Ising model on the garnet lattice, with J₁, J₂ and J₄′

The infinite garnet lattice has sites (0,2,−3), (−1,0,−2), (3,0,−2), (0,−2,−1), (2,−3,0), (−2,−1,0), (2,1,0), (−2,3,0), (0,2,1), (−3,0,2), (1,0,2), (0,−2,3), repeated with periods (4,4,4), (4,−4,4) and (−4,4,4), with metric R² = x² + y² + z². Each site has a spin σ = ±1, and H = Σ J σᵢσⱼ, counting each pair once, with couplings labelled by symmetry class.

class | R² | example | pairs per site
1 | 6 | (2,1,0) to (0,2,1) | 2
2 | 14 | (−2,−1,0) to (0,2,1) | 4
4′ | 20 | (2,1,0) to (−2,3,0), ends share 1 class-1 neighbour | 2

Bound the ground-state energy per site, E₀, for (J₁, J₂, J₄′) = (2, 1, 1), (4, −2, 1), (−5, 2, 3) and (2, 1, −1).

With spatial averages C = ⟨σᵢσⱼ⟩, the energy per site is E = 2J₁C₁ + 4J₂C₂ + 2J₄′C₄′. An inequality that holds in every state of a small cluster can be averaged over all the cluster's symmetry images. That makes it a linear constraint on these moments in any configuration, periodic or not. Below, a, b, c, … are the values on a cluster's sites, in order, and brackets give the classes of their pairs. Each step adds a constraint that the last optimum violates, and minimizes E again. The steps were picked from a wider search, with the final certificate known.

For (2, 1, 1), E = 4C₁ + 4C₂ + 2C₄′. Term by term, E ≥ −10 at the moments (C₁, C₂, C₄′) = (−1, −1, −1).
On the triangle a (2,1,0), b (−2,3,0), c (0,2,1) [ac, bc in class 1; ab in 4′], ⟨(a+b+c)²⟩ = 3 + 4C₁ + 2C₄′ ≥ 1, as the sum is odd, so L₁ = 1 + 2C₁ + C₄′ ≥ 0. It was −2 at the last optimum; now linear programming gives E ≥ −6 at (−1, −1, 1).
On the equilateral triangle a (2,1,0), b (0,2,1), c (1,0,2) [all pairs in class 1], (a+b+c)² ≥ 1 gives L₂ = 1 + 3C₁ ≥ 0. It was −2, but (−1/3, −1, −1/3) still reaches −6.
On (2,−3,0), (−2,−1,0), (1,0,2) [ac, bc in 2; ab in 4′], (a+b+c)² ≥ 1 gives L₃ = 1 + 2C₂ + C₄′ ≥ 0. It was −4/3; now E ≥ −10/3 at (−1/3, −1, 1).
On a (3,0,−2), b (0,−2,−1), c (2,1,0), d (4,−2,1), e (1,0,2) [ac, ce in 1; ab, ad, bc, be, cd, de in 2; ae, bd in 4′], ⟨(a+b+c+d+e)²⟩ = 5 + 4C₁ + 12C₂ + 4C₄′ ≥ 1, so L₄ = 1 + C₁ + 3C₂ + C₄′ ≥ 0. It was −4/3; now E ≥ −22/9 at (−1/3, −1/9, −1/3).
The certificate is E + 22/9 = (2/3)L₁ + (4/9)L₂ + (4/3)L₄, in which no term is negative. From above, a search of periodic cells suggests σ = −1 only at (1,4,−10), (0,−2,−9), (2,1,−8), (4,−2,−7), (0,2,−7), (5,0,−6), (0,−2,−5), (−4,2,−5), (6,1,−4), (2,3,−4), (−2,5,−4), (4,−2,−3), (0,2,−3), (−1,0,−2), (3,0,−2), (−3,4,−2), (9,4,−2), (8,−2,−1), (−4,2,−1), (−2,−1,0), (−6,1,0), (6,3,0), (2,5,0), (−4,−2,1), (0,2,1), (1,0,2), (5,0,2), (3,4,2), (7,4,2), (8,−2,3), (−4,2,3), (2,−1,4), (6,1,4), (−6,3,4), (−2,5,4), (−4,−2,5), (0,2,5), (−5,0,6), (−1,0,6), (5,4,6), (4,2,7), (6,−1,8), (−2,3,8), (2,5,8), (1,0,10), (−1,4,10), (3,4,10), (2,−1,12), with periods (0,8,0), (16,0,0), (8,0,16) (96-site cell). Per cell 128 of 192, 208 of 384 and 128 of 192 pairs are antiparallel, and the moments are (−1/3, −1/12, −1/3), so −22/9 ≤ E₀ ≤ −7/3. The gap, (4/3)·(1/12) = 1/9, comes from L₄ = 1/12. The search did not close it.
Relative to the ordering energy (a uniformly random configuration’s energy minus this one’s), 7/3, the gap went 329%, 157%, 157%, 43%, 4.8%, and dropping one constraint widens it to 24% (L₁), 43% (L₂) or 43% (L₄). The simpler choice of σ = −1 only at (2,1,−8), (0,2,−7), (5,0,−6), (0,−2,−5), (2,3,−4), (0,2,−3), (−1,0,−2), (3,0,−2), (−4,2,−1), (4,2,−1), (−2,−1,0), (6,−1,0), (−6,1,0), (10,1,0), (2,5,0), (−4,−2,1), (0,2,1), (8,2,1), (1,0,2), (5,0,2), (7,4,2), (−4,2,3), (4,2,3), (2,3,4), (8,2,5), (−1,0,6), (0,−2,7), (2,1,8), (−2,3,8), (1,0,10), with periods (0,8,0), (12,4,−4), (4,4,12) (60-site cell) has moments (−1/3, −1/15, −1/3), so the certificate's nonzero term is L₄ = 2/15, and it lies (4/3)·(2/15) = 8/45 above the lower bound.

For (4, −2, 1), E = 8C₁ − 8C₂ + 2C₄′. With L₁ to L₄, E ≥ −34/3 at (−1/3, 1, −1/3).
On (−2,−1,0), (0,2,1), (1,0,2) [bc in 1; ab, ac in 2], (b+c−a)² ≥ 1 gives L₅ = 1 + C₁ − 2C₂ ≥ 0. It was −4/3; now E ≥ −6 at (−1/3, 1/3, −1/3).
On the sites of L₄, ⟨(a−b+c−d+e)²⟩ = 5 + 4C₁ − 12C₂ + 4C₄′ ≥ 1, so L₆ = 1 + C₁ − 3C₂ + C₄′ ≥ 0. It was −2/3; now E ≥ −14/3 at (−1/3, 1/3, 1/3).
The certificate is E + 14/3 = (5/3)L₂ + L₅ + 2L₆. Take σ = −1 only at (3,0,−2), (−2,−1,0), (2,5,0), (0,2,1), (5,0,2), (0,−2,3), with periods (4,4,4), (4,−4,4), (−4,4,4) (12-site cell). Per cell 16 of 24, 16 of 48 and 8 of 24 pairs are antiparallel, which matches the optimum, so E₀ = −14/3.
Relative to the ordering energy, 14/3, the gap went 143%, 29%, 0, and dropping one constraint reopens it to 29% (L₂), 9.5% (L₅) or 29% (L₆). For general couplings the multipliers are (2J₁ + 2J₂ + J₄′)/3 on L₂, −2J₂ − 3J₄′ on L₅ and 2J₄′ on L₆. Varying J₂ alone, the proof holds for −9/2 ≤ J₂ ≤ −3/2. Below −9/2 the structure is beaten by σ = +1 everywhere, with moments (1, 1, 1).

For (−5, 2, 3), E = −10C₁ + 8C₂ + 6C₄′. With L₁ to L₆, E ≥ −16 at (1, 0, −1).
On the sites of L₁, (a+b−c)² ≥ 1 gives L₇ = 1 − 2C₁ + C₄′ ≥ 0. It was −2; now E ≥ −12 at (1, −1, 1).
The certificate is E + 12 = 4L₃ + 2L₇ + 6(1 − C₁). Take σ = −1 only at (3,0,−2), (2,1,0), (−2,3,0), (0,2,1), (1,0,2), (0,−2,3), with periods (4,4,4), (4,−4,4), (−4,4,4) (12-site cell). Per cell 0 of 24, 48 of 48 and 0 of 24 pairs are antiparallel, which matches the optimum, so E₀ = −12.
Relative to the ordering energy, 12, the gap went 33%, 0, and dropping one constraint reopens it to 33% (L₇). Dropping just L₃ costs nothing. For general couplings the multipliers are 2J₂ on L₃, 2J₄′ − 2J₂ on L₇ and 4J₂ − 2J₁ − 4J₄′ on (1 − C₁). Varying J₄′ alone, the proof holds for 2 ≤ J₄′ ≤ 9/2. Above 9/2 the structure is beaten by σ = −1 only at (−1,0,−2), (3,0,−2), (0,−2,−1), (−2,3,0), (2,5,0), (0,−2,3), with periods (4,4,4), (4,−4,4), (−4,4,4) (12-site cell), with moments (0, 0, −1).

For (2, 1, −1), E = 4C₁ + 4C₂ − 2C₄′. With L₁ to L₇, E ≥ −50/9 at (−1/3, −5/9, 1).
On the sites of L₅, (a+b+c)² ≥ 1 gives L₈ = 1 + C₁ + 2C₂ ≥ 0. It was −4/9; now E ≥ −14/3 at (−1/3, −1/3, 1).
The certificate is E + 14/3 = (2/3)L₂ + 2L₈ + 2(1 − C₄′). Take σ = −1 only at (0,−2,−1), (−2,−1,0), (2,1,0), (−2,3,0), (2,5,0), (0,2,5), with periods (4,4,4), (4,−4,4), (−4,4,4) (12-site cell). Per cell 16 of 24, 32 of 48 and 0 of 24 pairs are antiparallel, which matches the optimum, so E₀ = −14/3.
Relative to the ordering energy, 14/3, the gap went 19%, 0, and dropping one constraint reopens it to 29% (L₂) or 19% (L₈). As C₂ = −1/3 − (1/6)L₂ + (1/2)L₈, any configuration within ε of E₀ has −1/3 − (1/4)ε ≤ C₂ ≤ −1/3 + (1/4)ε.

The searches whose results were kept took 0.8 s.